A one-dimensional cluster A₂BC with contact forces

The real line holds two bosons A of mass 1, one particle B of mass 2 and one particle C of mass 1. H = Σpᵢ²/2mᵢ + Σgᵢⱼδ(xᵢ − xⱼ) over six pairs (ħ = 1), where g(AA) = 1, g(AB) = −2, g(AC) = −1 and g(BC) = −2. Is A₂BC stable, and where is the bottom E of its spectrum?

Decimal bounds, including those on the margin of stability, are rounded outwards (lower ones down, upper ones up). Percentages come from the printed bounds.

A pair of reduced mass μ has the cusp exp(−κ|x|), with κ = −μg: κ(AA) = −1 × 1/2 = −1/2, κ(AB) = 2 × 2/3 = 4/3, κ(AC) = 1 × 1/2 = 1/2 and κ(BC) = 2 × 2/3 = 4/3. So AB is bound at −½ × 4/3 × 2 = −4/3, AC is bound at −½ × 1/2 × 1 = −1/4 and BC is bound at −½ × 4/3 × 2 = −4/3.

Hall–Post: the internal kinetic energy is the sum of the pairs' relative ones with weights (mᵢ + mⱼ)/5, and each weight divides that pair's energy. Dropping the AA repulsion leaves E ≥ −2 × (4/3)/(3/5) − 2 × (1/4)/(2/5) − (4/3)/(3/5) = −95/12 ≥ −7.9167.

Barta: E is at least the least Hψ/ψ of any positive ψ. The product ψ of the six cusps cancels every δ, and decays in each gap at the rate a = Σκ of the pairs spanning it. With vᵢ = −∂ᵢ ln ψ/mᵢ, the six orderings up to reflection have
ordering | a | v | Hψ/ψ = −Σ½mv² | probability
AABC | 4/3, 11/3, 7/3 | −4/3, −7/3, 2/3, 7/3 | −8/9 − 49/18 − 4/9 − 49/18 = −61/9 | 8/53
AACB | 4/3, 11/3, 4 | −4/3, −7/3, −1/3, 2 | −8/9 − 49/18 − 1/18 − 4 = −23/3 | 14/159
ABAC | 4/3, 8/3, 7/3 | −4/3, −2/3, 1/3, 7/3 | −8/9 − 4/9 − 1/18 − 49/18 = −37/9 | 11/53
ABCA | 4/3, 8/3, 4/3 | −4/3, −2/3, 4/3, 4/3 | −8/9 − 4/9 − 8/9 − 8/9 = −28/9 | 77/212
ACAB | 4/3, 8/3, 4 | −4/3, −4/3, −4/3, 2 | −8/9 − 8/9 − 8/9 − 4 = −20/3 | 77/636
BAAC | 4, 8/3, 7/3 | −2, 4/3, 1/3, 7/3 | −4 − 8/9 − 1/18 − 49/18 = −23/3 | 11/159
The least value, in AACB and BAAC, proves E ≥ −23/3 ≥ −7.6667. The probabilities go as 1/Πa, and averaging gives E ≤ −266/53 ≤ −5.0188.

The v need not be a gradient. Squaring ∂ᵢ + mᵢvᵢ proves E ≥ −max Σ½mv² whenever the separation speeds of two neighbours, before and after their exchange, add up to at least −2g: −2 for AA, 4 for AB, 2 for AC and 4 for BC. The optimum rounds to this, with v reversed and negated in mirror images.
ordering | v | Σ½mv²
AABC | −1.04, −2.04, 0.41, 2.25 | 5.32095
AACB | −0.95, −1.95, −0.47, 1.69 | 5.31905
ABAC | −1.85, −0.68, 0.87, 2.36 | 5.3369
ABCA | −2.09, −0.61, 1.39, 1.9 | 5.3272
ACAB | −1.5, −1.27, −0.75, 1.77 | 5.3456
BAAC | −1.65, 1.18, 0.18, 1.95 | 5.33615
In ABCA, for instance, AB has 1.48 + 2.52 = 4 with BACA, BC has 2 + 2 = 4 with ACBA and CA has 0.51 + 1.49 = 2 with ABAC. Hence E ≥ −5.3456.

For an upper bound, let the rate in a gap depend freely on the two groups that it separates: a = 1.6 for A–ABC, 3.7 for B–A₂C, 2.3 for C–A₂B, 3.5 for A₂–BC and 2.9 for AB–AC.
ordering | probability | v | Σ½mv² | contacts Σga
AABC | 0.1714 | −1.6, −1.9, 0.6, 2.3 | 6.090 | 1.6 − 7 − 4.6 = −10
AACB | 0.1065 | −1.6, −1.9, −0.2, 1.85 | 6.528 | 1.6 − 3.5 − 7.4 = −9.3
ABAC | 0.2068 | −1.6, −0.65, 0.6, 2.3 | 4.528 | −3.2 − 5.8 − 2.3 = −11.3
ABCA | 0.2973 | −1.6, −0.65, 1.3, 1.6 | 3.828 | −3.2 − 5.8 − 1.6 = −10.6
ACAB | 0.1286 | −1.6, −1.3, −0.8, 1.85 | 5.868 | −1.6 − 2.9 − 7.4 = −11.9
BAAC | 0.0894 | −1.85, 0.8, 0.6, 2.3 | 6.568 | −7.4 + 2.9 − 2.3 = −6.8
The unrounded entries give E ≤ −5.1758, and sums of 3, 8 and 24 such functions, with identical particles told apart and then symmetrized, give −5.2166, −5.2291 and −5.2317 (1.2 s).

Against E ≤ −5.2317, relative gaps are 51% for Hall–Post, 47% for Barta and 1.9% for the unrounded v, whose bound is −5.3302 (20 ms). Dropping the AA repulsion lowers that to −6.054. Uncertified, the optimum's multipliers (and the trial state) give probability 0.234 (0.268) to ABCA, 0.190 (0.204) to ABAC and 0.198 (0.184) to AABC, the trial state's three likeliest orderings, while ⟨δ⟩ is 0.56 (0.67) for AA, 1.45 (1.43) for AB, 1.04 (1.05) for AC and 1.67 (1.65) for BC.

The same bound on the fragments gives thresholds of at least −3.6219 for A + ABC, at least −2.2500 for C + A₂B, −19/12 for AB + AC, −4/3 for A₂ + BC and at least −0.4445 for B + A₂C. So A₂BC is stable, by at least 1.6098, or about 31% of |E|.